Three proposed lower bounds for masses 9, 1 and 1 and charges −1, −1 and 8

In the 3D continuum (ħ = 1), three particles with masses 9, 1 and 1 and charges −1, −1 and 8 have
H = p₁²/18 + p₂²/2 + p₃²/2 + 1/r₁₂ − 8/r₁₃ − 8/r₂₃.
E is the bottom of the spectrum at zero total momentum, with no exchange symmetry imposed.
Test these claims.
(a) With reduced masses the bare state is exp(−7.2r₁₃ − 4r₂₃), where ⟨r₁₂⟩ ≤ 0.4392. Bazley's projection gives E ≥ −44.8 + min(1/0.4392, 12).
(b) Particle 1 has at least −28.8, and screens particle 2's attraction from 8 to 7, so E ≥ −28.8 − (1/2)·7²/2.
(c) With reduced masses 0.9 and 1/2, the cross term p₁·p₂ vanishes for s orbitals and the repulsion is positive, so E ≥ −28.8 − 16.

Final and intermediate bounds are rounded outwards (lower ones down, upper ones up), with their coefficients rounded in the safe direction and the masses around a fixed centre up. The gap comes from the printed bounds.

1. A trial state. Any state's mean energy bounds E from above. Put r₁₂ = x + y, r₁₃ = x + z, r₂₃ = y + z, with volume r₁₂r₁₃r₂₃ dx dy dz. For the weight exp(−αx − βy − γz), let Π = αβγ. In units of 1/Π³, the overlap (the integral of 1) is 2(α + β + γ)(αβ + αγ + βγ) − 4Π, and the integral of 1/r₁₂ is 2α²β² + (α + β + γ)Π. By parts, ψ = e^(−F) has ⟨p²⟩ = ⟨∇²F⟩/2. Take ψ = exp(−5r₁₂/2 − 7r₁₃ − 5r₂₃/2).
ψ² has (α, β, γ) = (19, 10, 19), Π = 3610 and overlap 2·48·741 − 4·3610 = 56696. 1/r₁₂ gives 2·190² + 173280 = 245480, 1/r₁₃ gives 2·361² + 173280 = 433922 and 1/r₂₃ gives 2·190² + 173280 = 245480.
Then p₁² gives (5/2)·245480 + 7·433922 = 3651154, p₂² gives (5/2)·245480 + (5/2)·245480 = 1227400 and p₃² gives 7·433922 + (5/2)·245480 = 3651154. The kinetic energy is (1/18)·3651154 + (1/2)·1227400 + (1/2)·3651154 = 23779070/9 and the net attraction is −245480 + 8·433922 + 8·245480 = 5189736.
Multiplying the exponents by λ gives ⟨H⟩ ≤ 46.6016λ² − 91.5361λ. At λ ≈ 0.9821, E ≤ −91.5361²/(4·46.6016) ≤ −44.949.

2. A bound that holds. Since p₃² = (p₁ + p₂)² = 0.3p₁² − 3p₂²/7 + (10/7)(0.7p₁ + p₂)², the kinetic energy is at least that of masses 2.44 and 7/4 around a fixed centre. Without 1/r₁₂ the ground state is exp(−19.52r₁₃ − 14r₂₃), at −78.08 − 56 = −134.08, and the next level is 42 higher. The bare ground state has ⟨r₁₂⟩ = 3/39.04 + 3/28 − (3·19.52² + 7·19.52·14 + 3·14²)/(2·33.52³) ≤ 0.1357, so by Cauchy–Schwarz 1/r₁₂ is at least 1/0.1357 times its projector. That lifts this one state and leaves the next level where it is.
E ≥ −134.08 + min(1/0.1357, 42) ≥ −126.711.

3. The claims.
(a) comes to −42.524 (rounded down), and is false: the trial state lies at least 2.425 below it. That state isn't an eigenfunction without repulsion. The term p₁·p₂ takes both signs, and a correlated state can make it negative.
(b) comes to −41.05, and is false: the trial state lies at least 3.899 below it. By Newton's theorem 1/r₂₃ is the most that a spherical cloud can repel, so this is an upper bound.
(c) comes to −44.8, and is false: the trial state lies at least 0.149 below it. The term p₁·p₂ takes both signs, and a correlated state can make it negative.

Result: −126.711 ≤ E ≤ −44.949. The gap is 182% of the trial state's total binding, 44.949.